When do the charges 4 and −5 bind the state (1,2,0)?

An electron in ℝ³ has H = −½Δ − 4/r_A + 5/r_B in atomic units, with A and B fixed R apart. In ξ = (r_A+r_B)/R and η = (r_B−r_A)/R, that state has axial angular momentum m = 0, one node in ξ and 2 nodes in η. We enclose the critical distance R* beyond which its energy E is negative.

Bounds are rounded outwards (lower ones down, upper ones up). Gaps and percentages come from the printed bounds, and the last table's shares are rounded down.

Far apart it is A's n = 4 parabolic state with n₁ = 1 and n₂ = 2, and E ≈ −1/2 + 5/R + 15/(2R²), whose first two terms cancel at R = 10. By scaling, a level once bound stays so as R grows. At zero energy, 2r_Ar_B·H splits into X = −∂(ξ²−1)∂ + Rξ and Y = −∂(1−η²)∂ − 9Rη. The state is bound exactly when X's second eigenvalue α and Y's third β have α + β < 0.
Put κ² = 2R and x = κ(ξ−1). Expand in Laguerre functions, f = e^(−x/2) Σ cₖLₖ(x). X is the diagonal κ(2k+1) + κ²/2 + ¼, plus D†D with D = x d/dx + ½. D†D is a sum of squares, Σ ¼[k·cₖ₋₁ − (k+1)cₖ₊₁]². On series Σ (2l+1)uₗPₗ(η) of Legendre polynomials, Y has the form Σ [(2l+1)(l²+l−9R)uₗ² + 9R(l+1)(uₗ−uₗ₊₁)²]. Dropping squares lowers every eigenvalue, setting coefficients to zero raises it, and the negative pivots of Gaussian elimination count a form's negative eigenvalues. Forms are shown rounded, but their pivots come from the exact ones.

Take κ = 4.3, so R = 9.245, and drop the squares that reach k ≥ 4 or l ≥ 12. X − 23 leaves a tail ≥ 25.1 and
−9.205c₀² − 0.605c₁² + 7.995c₂² + 16.60c₃² + 0.25c₁² + 0.25(c₀ − 2c₂)² + 0.25(2c₁ − 3c₃)²,
with the pivots −8.96 (c₀), 0.645 (c₁), 9.02 (c₂), 15.4 (c₃), so α ≥ 23. Y + 23 leaves a tail ≥ 95.7 and this matrix:
l | diagonal | to l+1 | pivot
0 | 23 | −83.21 | 23.0
1 | 75 | −166.4 | −226
2 | 145 | −249.6 | 268
3 | 245 | −332.8 | 12.1
4 | 387 | −416.0 | −8767
5 | 583 | −499.2 | 603
6 | 845 | −582.4 | 432
7 | 1185 | −665.6 | 399
8 | 1615 | −748.8 | 504
9 | 2147 | −832.1 | 1035
10 | 2793 | −915.3 | 2124
11 | 2567 | – | 2172
With 2 negative pivots, β ≥ −23, so R* ≥ 9.245.

Take κ = 4.4, so R = 9.68, and zero the coefficients with k ≥ 4 or l ≥ 12. X − 24.5 leaves the form
−10.17c₀² − 1.37c₁² + 7.43c₂² + 16.23c₃² + 0.25c₁² + 0.25(c₀ − 2c₂)² + 0.25(2c₁ − 3c₃)² + 0.25(3c₂)² + 0.25(4c₃)²,
with the pivots −9.92 (c₀), −0.120 (c₁), 10.7 (c₂), 41.2 (c₃), so α < 24.5. Y + 24.5 leaves this matrix:
l | diagonal | to l+1 | pivot
0 | 24.5 | −87.12 | 24.5
1 | 79.5 | −174.2 | −230
2 | 152.5 | −261.4 | 284
3 | 255.5 | −348.5 | 15.3
4 | 400.5 | −435.6 | −7560
5 | 599.5 | −522.7 | 625
6 | 864.5 | −609.8 | 427
7 | 1208 | −697.0 | 337
8 | 1641 | −784.1 | 197
9 | 2176 | −871.2 | −938
10 | 2825 | −958.3 | 3633
11 | 3600 | – | 3347
With 3 negative pivots, β < −24.5, so R* < 9.68.

With R tuned, longer cuts close in on R*:
Laguerre terms | Legendre terms | R* ≥ | R* < | gap/R* | time
3 | 4 | 3.56 | none | – | 8 ms
3 | 6 | 6.6 | 34.8 | 296% | 9 ms
3 | 8 | 8.3 | 10.5 | 23% | 10 ms
3 | 10 | 9.21 | 9.60 | 4.1% | 10 ms
4 | 12 | 9.5360 | 9.5430 | 0.073% | 10 ms
6 | 14 | 9.54195 | 9.54210 | 0.0016% | 20 ms
9 | 14 | 9.5420673 | 9.5420758 | 8.9×10⁻⁵% | 20 ms
The estimate 10 was 4.8% too large.

Past 9.54, separation at E < 0 encloses the energy:
R | E | share of −1/2, at least | large-R series
10 | [−0.0146, −0.0145] | 2.9% | 0.0750
12 | [−0.0773, −0.0772] | 15% | −0.0313
15 | [−0.154, −0.153] | 30% | −0.133
19 | [−0.225, −0.224] | 44% | −0.216
29 | [−0.321, −0.320] | 64% | −0.319
48 | [−0.393, −0.392] | 78% | −0.393